Adsorbed layer on the stuffed kagome lattice, with V₁, V₁′, V₂, ε_A and ε_B

The infinite stuffed kagome lattice consists of the integer points (x, y), of type A where x and y are both even and B elsewhere, with metric R² = x² + xy + y². Each site has an occupation n = 0 or 1, and H = Σ V nᵢnⱼ, counting each pair once, with couplings labelled by symmetry class. A particle also costs ε_A on type A and ε_B on type B. The particles model adatoms on the top (A) and bridge (B) sites of a close-packed layer, ignoring any lower symmetry of the substrate.

class | R² | example | pairs per site
1 | 1 | (0,0) to (1,0), A–B | 3/2
1′ | 1 | (1,0) to (0,1), B–B | 3/2
2 | 3 | (0,0) to (1,1), A–B | 3/2

Bound the least energy per site E₀ at each coverage θ from 0 to 1, for (V₁, V₁′, V₂, ε_A, ε_B) = (12, 3, −2, 10, 0), (5, 5, 1, 0, 3), (8, 6, 1, 0, 2), (12, 9, 10, 0, 9), (3, 3, 1, 3, 0) and (5, 4, 1, 0, 0).

With spatial averages θ = ⟨n⟩ and P = ⟨nᵢnⱼ⟩, the energy per site is E = (3/2)V₁P₁ + (3/2)V₁′P₁′ + (3/2)V₂P₂ + (1/4)ε_A θ_A + (3/4)ε_B θ_B. An inequality that holds in every state of a small cluster can be averaged over all the cluster's symmetry images. That makes it a linear constraint on these moments in any configuration, periodic or not. Below, a, b, c, … are the values on a cluster's sites, in order, and brackets give the classes of their pairs. Coexisting domains of two structures attain the chord between their points (θ, E). Kanamori's method proves a chord to be E₀ by writing E minus the chord as a sum of nonnegative terms. Overall θ = (θ_A + 3θ_B)/4.

For (12, 3, −2, 10, 0), E = (5/2)θ_A + 18P₁ + (9/2)P₁′ − 3P₂. A search of periodic cells suggests these structures, with moments (θ_A, θ_B, P₁, P₁′, P₂):
I: the empty lattice; (0, 0, 0, 0, 0); θ = 0, E = 0
II: particles only where x − y ≡ 0 mod 3 (12-site √3×√3 cell); (1/3, 1/3, 0, 0, 1/3); θ = 1/3, E = −1/6
III: particles only where y ≡ 1 mod 2 (4-site cell); (0, 2/3, 0, 1/3, 0); θ = 1/2, E = 3/2
IV: vacancies on type A and particles on type B; (0, 1, 0, 1, 0); θ = 3/4, E = 9/2
V: the full lattice; (1, 1, 1, 1, 1); θ = 1, E = 22

On the pair a (0,0), b (1,1) [types AB; in class 2], L₁ = ⟨b(1−a)⟩ = θ_B − P₂ ≥ 0.
On the sites of L₁, L₂ = ⟨a(1−b)⟩ = θ_A − P₂ ≥ 0.
Chord I–II is exact, as E + (1/2)θ = (3/8)L₁ + (21/8)L₂ + 18P₁ + (9/2)P₁′ ≥ 0.
On the equilateral triangle a (0,0), b (1,0), c (0,1) [types ABB; ab, ac in class 1; bc in 1′], the integer N = a+b+c has ⟨N⟩ = θ_A + 2θ_B and ⟨N²⟩ = θ_A + 2θ_B + 4P₁ + 2P₁′, so (N−1)(N−2) ≥ 0 gives L₃ = 1 − θ_A − 2θ_B + 2P₁ + P₁′ ≥ 0.
On (1,0), (0,1), (1,1) [types BBB; all pairs in class 1′], (a+b+c−1)(a+b+c−2) ≥ 0 gives L₄ = 1 − 3θ_B + 3P₁′ ≥ 0.
Chord II–III is exact, as E − (10θ − 7/2) = 3L₂ + 3L₃ + (1/2)L₄ + 12P₁ ≥ 0.
Chord III–IV is exact, as E − (12θ − 9/2) = 3L₂ + (9/2)L₃ + θ_A + 9P₁ ≥ 0.
On (0,0), (1,0) [types AB; in class 1], L₅ = ⟨(1−a)(1−b)⟩ = 1 − θ_A − θ_B + P₁ ≥ 0.
On (1,0), (0,1) [types BB; in class 1′], L₆ = ⟨(1−a)(1−b)⟩ = 1 − 2θ_B + P₁′ ≥ 0.
Chord IV–V is exact, as E − (70θ − 48) = 3L₂ + 18L₅ + (9/2)L₆ + (51/2)(1 − θ_B) ≥ 0.

So at chemical potential μ the ground state has θ = 1/3 for −1/2 < μ < 10, θ = 1/2 for 10 < μ < 12 and θ = 3/4 for 12 < μ < 70. A linear program at fixed θ also bounds E₀, starting from the range that the one-site moments leave each term alone (Fréchet's inequalities). The table gives its bound at the θ of II, III and IV as larger clusters are admitted, and the worst gap there, relative to the 267/32 by which IV beats a random arrangement with the same θ, which has E = 411/32.

θ | 1/3 | 1/2 | 3/4 | gap
each term alone (Fréchet) | −1/6 | −1/4 | 9/2 | 21%
plus L on ≤ 3 sites | −1/6 | 3/2 | 9/2 | 0

For (5, 5, 1, 0, 3), E = (9/4)θ_B + (15/2)P₁ + (15/2)P₁′ + (3/2)P₂. The candidates are:
I: θ = 0, E = 0
VI: particles on type A and vacancies on type B; (1, 0, 0, 0, 0); θ = 1/4, E = 0
VII: particles only where x + y ≡ 0 mod 2 (4-site cell); (1, 1/3, 1/3, 0, 1/3); θ = 1/2, E = 15/4
VIII: vacancies only where x − y ≡ 0 mod 3 (12-site √3×√3 cell); (2/3, 2/3, 1/3, 1/3, 2/3); θ = 2/3, E = 15/2
IV: θ = 3/4, E = 39/4
V: θ = 1, E = 75/4

Chord I–VI is exact, as E = (9/4)θ_B + (15/2)P₁ + (15/2)P₁′ + (3/2)P₂ ≥ 0.
On the rhombus a (0,0), b (1,0), c (0,1), d (1,1) [types ABBB; ab, ac in 1; bc, bd, cd in 1′; ad in 2], N = a+b+c+d has ⟨N⟩ = θ_A + 3θ_B and ⟨N²⟩ = θ_A + 3θ_B + 4P₁ + 6P₁′ + 2P₂, so (N−1)(N−2) ≥ 0 gives L₇ = 1 − θ_A − 3θ_B + 2P₁ + 3P₁′ + P₂ ≥ 0.
Chord VI–VII is exact, as E − (15θ − 15/4) = (9/4)L₃ + (3/2)L₇ + (3/4)P₁′ ≥ 0.
On the sites of L₇, N = a+b+c+d has ⟨N⟩ = θ_A + 3θ_B and ⟨N²⟩ = θ_A + 3θ_B + 4P₁ + 6P₁′ + 2P₂, so (N−2)(N−3) ≥ 0 gives L₈ = 3 − 2θ_A − 6θ_B + 2P₁ + 3P₁′ + P₂ ≥ 0.
Chord VII–VIII is exact, as E − ((45/2)θ − 15/2) = (3/8)L₁ + (15/8)L₃ + (15/8)L₈ ≥ 0.
Chord VIII–IV is exact, as E − (27θ − 21/2) = (3/4)L₂ + 3L₅ + (3/4)L₆ + (9/4)L₈ ≥ 0.
On the sites of L₁, L₉ = ⟨(1−a)(1−b)⟩ = 1 − θ_A − θ_B + P₂ ≥ 0.
Chord IV–V is exact, as E − (36θ − 69/4) = (15/2)L₅ + (15/2)L₆ + (3/2)L₉ + (3/4)(1 − θ_B) ≥ 0.
So θ = 1/4 for 0 < μ < 15, θ = 1/2 for 15 < μ < 45/2, θ = 2/3 for 45/2 < μ < 27 and θ = 3/4 for 27 < μ < 36.

For (8, 6, 1, 0, 2), E = (3/2)θ_B + 12P₁ + 9P₁′ + (3/2)P₂. The candidates are:
I: θ = 0, E = 0
VI: θ = 1/4, E = 0
II: θ = 1/3, E = 1
III: θ = 1/2, E = 4
IV: θ = 3/4, E = 21/2
V: θ = 1, E = 24

Chord I–VI is exact, as E = (3/2)θ_B + 12P₁ + 9P₁′ + (3/2)P₂ ≥ 0.
Chord VI–II is exact, as E − (12θ − 3) = (3/2)L₃ + (3/2)L₇ + 6P₁ + 3P₁′ ≥ 0.
Chord II–III is exact, as E − (18θ − 5) = 3L₃ + (1/2)L₄ + (3/2)L₇ + 3P₁ ≥ 0.
Chord III–IV is exact, as E − (26θ − 9) = (1/2)L₂ + 3L₃ + 2L₈ + 2P₁ ≥ 0.
Chord IV–V is exact, as E − (54θ − 30) = 12L₅ + 9L₆ + (3/2)L₉ + (15/2)(1 − θ_B) ≥ 0.
So θ = 1/4 for 0 < μ < 12, θ = 1/3 for 12 < μ < 18, θ = 1/2 for 18 < μ < 26 and θ = 3/4 for 26 < μ < 54.

For (12, 9, 10, 0, 9), E = (27/4)θ_B + 18P₁ + (27/2)P₁′ + 15P₂. The candidates are:
I: θ = 0, E = 0
VI: θ = 1/4, E = 0
III: θ = 1/2, E = 9
IV: θ = 3/4, E = 81/4
V: θ = 1, E = 213/4

Chord I–VI is exact, as E = (27/4)θ_B + 18P₁ + (27/2)P₁′ + 15P₂ ≥ 0.
Chord VI–III is exact, as E − (36θ − 9) = (27/4)L₃ + (9/4)L₇ + (51/4)P₂ ≥ 0.
Chord III–IV is exact, as E − (45θ − 27/2) = (27/4)L₃ + (9/4)L₈ + (51/4)P₂ ≥ 0.
Chord IV–V is exact, as E − (132θ − 315/4) = 18L₅ + (27/2)L₆ + 15L₉ + (129/4)(1 − θ_B) ≥ 0.
So θ = 1/4 for 0 < μ < 36, θ = 1/2 for 36 < μ < 45 and θ = 3/4 for 45 < μ < 132.

For (3, 3, 1, 3, 0), E = (3/4)θ_A + (9/2)P₁ + (9/2)P₁′ + (3/2)P₂. The candidates are:
I: θ = 0, E = 0
IX: particles only at (1,1), with periods (2,0), (0,2) (4-site cell); (0, 1/3, 0, 0, 0); θ = 1/4, E = 0
III: θ = 1/2, E = 3/2
IV: θ = 3/4, E = 9/2
V: θ = 1, E = 45/4

Chord I–IX is exact, as E = (3/4)θ_A + (9/2)P₁ + (9/2)P₁′ + (3/2)P₂ ≥ 0.
Chord IX–III is exact, as E − (6θ − 3/2) = (3/4)L₄ + (3/4)L₇ + 3P₁ + (3/4)P₂ ≥ 0.
Chord III–IV is exact, as E − (12θ − 9/2) = (3/2)L₈ + (3/4)θ_A + (3/2)P₁ ≥ 0.
Chord IV–V is exact, as E − (27θ − 63/4) = (9/2)L₅ + (9/2)L₆ + (3/2)L₉ + (21/4)(1 − θ_B) ≥ 0.
So θ = 1/4 for 0 < μ < 6, θ = 1/2 for 6 < μ < 12 and θ = 3/4 for 12 < μ < 27.

For (5, 4, 1, 0, 0), E = (15/2)P₁ + 6P₁′ + (3/2)P₂. The candidates are:
I: θ = 0, E = 0
IX: θ = 1/4, E = 0
II: θ = 1/3, E = 1/2
III: θ = 1/2, E = 2
IV: θ = 3/4, E = 6
V: θ = 1, E = 15

Chord I–IX is exact, as E = (15/2)P₁ + 6P₁′ + (3/2)P₂ ≥ 0.
Chord IX–II is exact, as E − (6θ − 3/2) = (3/2)L₇ + (9/2)P₁ + (3/2)P₁′ ≥ 0.
Chord II–III is exact, as E − (9θ − 5/2) = (3/4)L₃ + (1/4)L₄ + (3/2)L₇ + 3P₁ ≥ 0.
Chord III–IV is exact, as E − (16θ − 6) = (1/4)L₂ + (3/4)L₃ + (7/4)L₈ + (5/2)P₁ ≥ 0.
Chord IV–V is exact, as E − (36θ − 21) = (15/2)L₅ + 6L₆ + (3/2)L₉ + 6(1 − θ_B) ≥ 0.
So θ = 1/4 for 0 < μ < 6, θ = 1/3 for 6 < μ < 9, θ = 1/2 for 9 < μ < 16 and θ = 3/4 for 16 < μ < 36.

The searches whose results were kept took 0.3 s.